Exactly solvable pieces for the spin-1/2 Heisenberg model on the rectangular lattice, J = (1, 1/2)

Spins 1/2 sit on the infinite rectangular lattice (a square lattice of coupled chains). Its 2D cell has one site (A), and A(1,0) is A shifted by (1,0) cells. Each cell's two bonds form two symmetry classes:
class 1, J₁ = 1: A–A(1,0) (making chains)
class 2, J₂ = 1/2: A–A(0,1) (making chains)
H = Σ J Sᵢ·Sⱼ counts each bond once, with ħ = 1. Bound the ground-state energy per site, e.

Decimal bounds are rounded outwards (lower ones down, upper ones up). Gaps and percentages come from the printed numbers.

Let cₖ be the mean of ⟨S·S⟩ over class k. The classes have 1 and 1 bonds per site, so e = c₁ + (1/2)c₂. An operator inequality on a small piece, averaged over its symmetry copies, constrains c₁ and c₂ in any state. Minimizing e under such constraints gives a lower bound. A piece's sites are numbered as listed, and a sum of spins shares its letter with its quantum number.

Single bonds allow −3/4 ≤ c₁, c₂ ≤ 1/4, so e ≥ −9/8, with the optimum c = (−3/4, −3/4).

Stars.
(a) On the three-arm star {A, A(1,0), A(−1,0), A(0,1)}, K = S₂+S₃+S₄ and T = S₁+K give S₁·K = (1/2)T(T+1) − (1/2)K(K+1) − 3/8, with minimum −5/4 at (K, T) = (3/2, 1) (next −3/4 at (1/2, 0), then 1/4 at (1/2, 1)). Its bonds 1–2, 1–3 (class 1) and 1–4 (class 2) give 2c₁ + c₂ ≥ −5/4, which the last optimum's −9/4 violates.
By (a), e = (1/2)(2c₁ + c₂) ≥ −5/8, now at c = (−1/2, −1/4).

Complete multipartite pieces.
(b) On the square {A, A(1,1), A(1,0), A(0,1)} (opposite corners first), K = S₁+S₂, L = S₃+S₄ and T = K+L give K·L = (1/2)T(T+1) − (1/2)L(L+1) − (1/2)K(K+1), with minimum −2 at (K, L, T) = (1, 1, 0) (next −1 at (1, 1, 1)). Its bonds 1–3, 2–4 (class 1) and 1–4, 2–3 (class 2) give 2c₁ + 2c₂ ≥ −2, which the last optimum's −3/2 satisfies.
They gain nothing, as c = (−1/2, −1/4) still satisfies the one inequality kept for these pieces.

Trial states give upper bounds.
Put A up, reversing with each step along the first or second axis. Then 1 of 1 and 1 of 1 bonds are antiparallel, so c = (−1/4, −1/4) and e ≤ −3/8 = −0.375.
On each antiparallel bond of class 1, with i up and j down, now apply exp(−2iθ SˣᵢSʸⱼ), and write s = sin θ, u = cos θ. These gates commute, and a partner of spin S shortens a site's mean spin by u^(2S). Summing 2S over a site's partners gives m = 2. With g = uᵐ⁻¹, a gated bond's ⟨S·S⟩ is multiplied by gᵢgⱼ + s(gᵢ + gⱼ), and any other's by u^(2S) for each partner that its ends don't share:
  c₁ = −(1/4)u² − (1/2)su
  c₂ = −(1/4)u⁴
At s = 0.4, c ≈ (−0.3933, −0.1764) and e ≤ −0.4815.
Or isolate the bond {A, A(1,0)}, repeated by (1,1) and (1,−1). Rotation-averaged ground states make all other bonds vanish. So e ≤ (−3/4)/2 = −3/8 = −0.375.

Each row keeps the pieces above it, except in the last column. Gaps run from the exact fractions above to the −0.4815 of the gated state, relative to its magnitude.
pieces added | inequalities kept for these pieces (the strongest for each left side) | e ≥ | gap | e ≥ from these and single bonds
single bonds | 4 | −1.1250 | 134% | −1.1250
stars | 5 | −0.6250 | 30% | −0.6250
complete multipartite pieces | 1 | −0.6250 | 30% | −0.8750
The last column also rests on:
  for complete multipartite pieces, e = (1/2)c₁ + (1/4)(2c₁ + 2c₂) ≥ −3/8 − 1/2 = −7/8
Of the inequalities kept in all rows together, four aren't printed above, as no bound in the table needs them.

So −0.6250 ≤ e ≤ −0.4815. With e ≤ −0.4815, the inequalities above force c₁ ≤ −0.106.

Varying J₂ alone also uses:
  2c₁ ≥ −1, from equal weights on the two-arm star {A, A(1,0), A(−1,0)}
  c₁ + 2c₂ ≥ −5/4, from equal weights on the three-arm star {A, A(1,0), A(0,1), A(0,−1)}
  2c₁ + 2c₂ ≥ −3/2, from equal weights on the four-arm star {A, A(1,0), A(−1,0), A(0,1), A(0,−1)}
The bound is then a broken line:
J₂ | optimal c | e ≥
0 to 1 | (−1/2, −1/4) | −1/2 − (1/4)J₂
1 to 2 | (−1/4, −1/2) | −1/4 − (1/2)J₂